Completing the square for a sextic single well

(a) A particle on the line has H = −d²/dx² + V with V = x⁶/4 − x/2 (ħ²/2m = 1). E₀ is its lowest energy. Bound E₀ from below by factorizing H, and from above by a trial state.
(b) As in (a), with V = x⁶/4 − x.

Bounds are rounded outwards (lower ones down, upper ones up). Gaps, and the percentages by which bounds miss, come from the rounded numbers as printed.

(a) For real W(x), integrating ‖ψ′ + Wψ‖² by parts gives H = A†A + U, with A = d/dx + W and U = V + W′ − W². As A†A ≥ 0, E₀ ≥ inf U, and a number lies under U if the difference can be written with no negative term.

With W = ax², U = x⁶/4 − a²x⁴ + (2a − 1/2)x, and inf U is largest near a = 0.250. For W = x²/4,
  W′ = x/2 and W² = x⁴/16
  U = x⁶/4 − x⁴/16
  U + 1/40 = x⁶/4 − x⁴/16 + 1/40 = (x² − 1/2)²(x²/4 + 1/16) + x⁴/8 + 3/320 ≥ 0
so E₀ ≥ −1/40 > −0.03.

With W = bx³ + ax, U = (1/4 − b²)x⁶ − 2abx⁴ + (3b − a²)x² − x/2 + a, and inf U is largest near a = 0.594 and b = 0.375. For W = x³/3 + 7x/12,
  W′ = x² + 7/12 and W² = x⁶/9 + 7x⁴/18 + 49x²/144
  U = 5x⁶/36 − 7x⁴/18 + 95x²/144 − x/2 + 7/12
  U − 19/40 = (x − 1/2)²[(x − 1)²[(5/36)(x + 3/2)² + 331/4608] + (13/512)(x + 25/39)²] + (125/7488)(x − 19/25)² ≥ 0
so E₀ ≥ 19/40 > 0.47.

Upper bound. The mean energy of any trial state is at least E₀. Take ψ = φ = e^(−2(x − 1/4)²/3), so that ψ′/φ = 1/3 − 4x/3. Averaging over the normalized φ², x is Gaussian with mean 1/4 and variance 3/8, so ⟨x⟩ = 1/4, ⟨x²⟩ = 7/16 and ⟨x⁶⟩ = 4951/4096. Then
  kinetic = ⟨16x²/9 − 8x/9 + 1/9⟩ = 7/9 − 2/9 + 1/9 = 2/3
  potential = ⟨x⁶/4 − x/2⟩ = 4951/16384 − 1/8 = 2903/16384
and E₀ ≤ 2/3 + 2903/16384 = 41477/49152 < 0.85.

So 0.47 ≤ E₀ ≤ 0.85, a gap of 35% of the zero-point energy (1.10). Numerically (uncertified) E₀ ≈ 0.762. On the same scale the lower bounds −0.03 and 0.47 miss it by 72% and 27%, and the upper by 8.0%. In the numerical state, and for the last W, ⟨A†A⟩ makes up 18% of E₀ − 19/40 and ⟨U − 19/40⟩ the other 82%.

(b) With W = ax², U = x⁶/4 − a²x⁴ + (2a − 1)x, and inf U is largest near a = 0.500. For W = x²/2,
  W′ = x and W² = x⁴/4
  U = x⁶/4 − x⁴/4
  U + 1/27 = x⁶/4 − x⁴/4 + 1/27 = (x² − 2/3)²(x²/4 + 1/12) ≥ 0
so E₀ ≥ −1/27 > −0.038.

With W = bx³ + ax, U = (1/4 − b²)x⁶ − 2abx⁴ + (3b − a²)x² − x + a, and inf U is largest near a = 0.444 and b = 0.432. For W = 2x³/5 + 2x/5,
  W′ = 6x²/5 + 2/5 and W² = 4x⁶/25 + 8x⁴/25 + 4x²/25
  U = 9x⁶/100 − 8x⁴/25 + 26x²/25 − x + 2/5
  U − 77/675 = 9x⁶/100 − 8x⁴/25 + 26x²/25 − x + 193/675 = (x − 2/3)²[(x − 1)²[(9/100)(x + 5/3)² + 3/50] + 1/3] + 53x²/900 ≥ 0
so E₀ ≥ 77/675 > 0.114.

With W = kx³ + bx + a, U = (1/4 − k²)x⁶ − 2bkx⁴ − 2akx³ + (3k − b²)x² − (2ab + 1)x + b − a², and inf U is largest near a = −0.367, b = 0.743 and k = 0.337. For W = 13x³/40 + 3x/4 − 3/8,
  W′ = 39x²/40 + 3/4 and W² = 169x⁶/1600 + 39x⁴/80 − 39x³/160 + 9x²/16 − 9x/16 + 9/64
  U = 231x⁶/1600 − 39x⁴/80 + 39x³/160 + 33x²/80 − 7x/16 + 39/64
  U − 187/400 = (x − 1)²[(231/1600)(x² + x − 3/4)² + (57/3200)(x + 67/38)² + 2573/486400] + 7x²/400 ≥ 0
so E₀ ≥ 187/400 > 0.467.

Upper bound. Take ψ = φ = e^(−3(x − 1/3)²/4), so that ψ′/φ = 1/2 − 3x/2. Averaging over the normalized φ², x is Gaussian with mean 1/3 and variance 1/3, so ⟨x⟩ = 1/3, ⟨x²⟩ = 4/9 and ⟨x⁶⟩ = 856/729. Then
  kinetic = ⟨9x²/4 − 3x/2 + 1/4⟩ = 1 − 1/2 + 1/4 = 3/4
  potential = ⟨x⁶/4 − x⟩ = 214/729 − 1/3 = −29/729
and E₀ ≤ 3/4 − 29/729 = 2071/2916 < 0.711.

So 0.467 ≤ E₀ ≤ 0.711, a gap of 18% of the zero-point energy (1.39). Numerically (uncertified) E₀ ≈ 0.6240. On the same scale the lower bounds −0.038, 0.114 and 0.467 miss it by 48%, 37% and 11%, and the upper by 6.3%. In the numerical state, and for the last W, ⟨A†A⟩ makes up 5% of E₀ − 187/400 and ⟨U − 187/400⟩ the other 95%.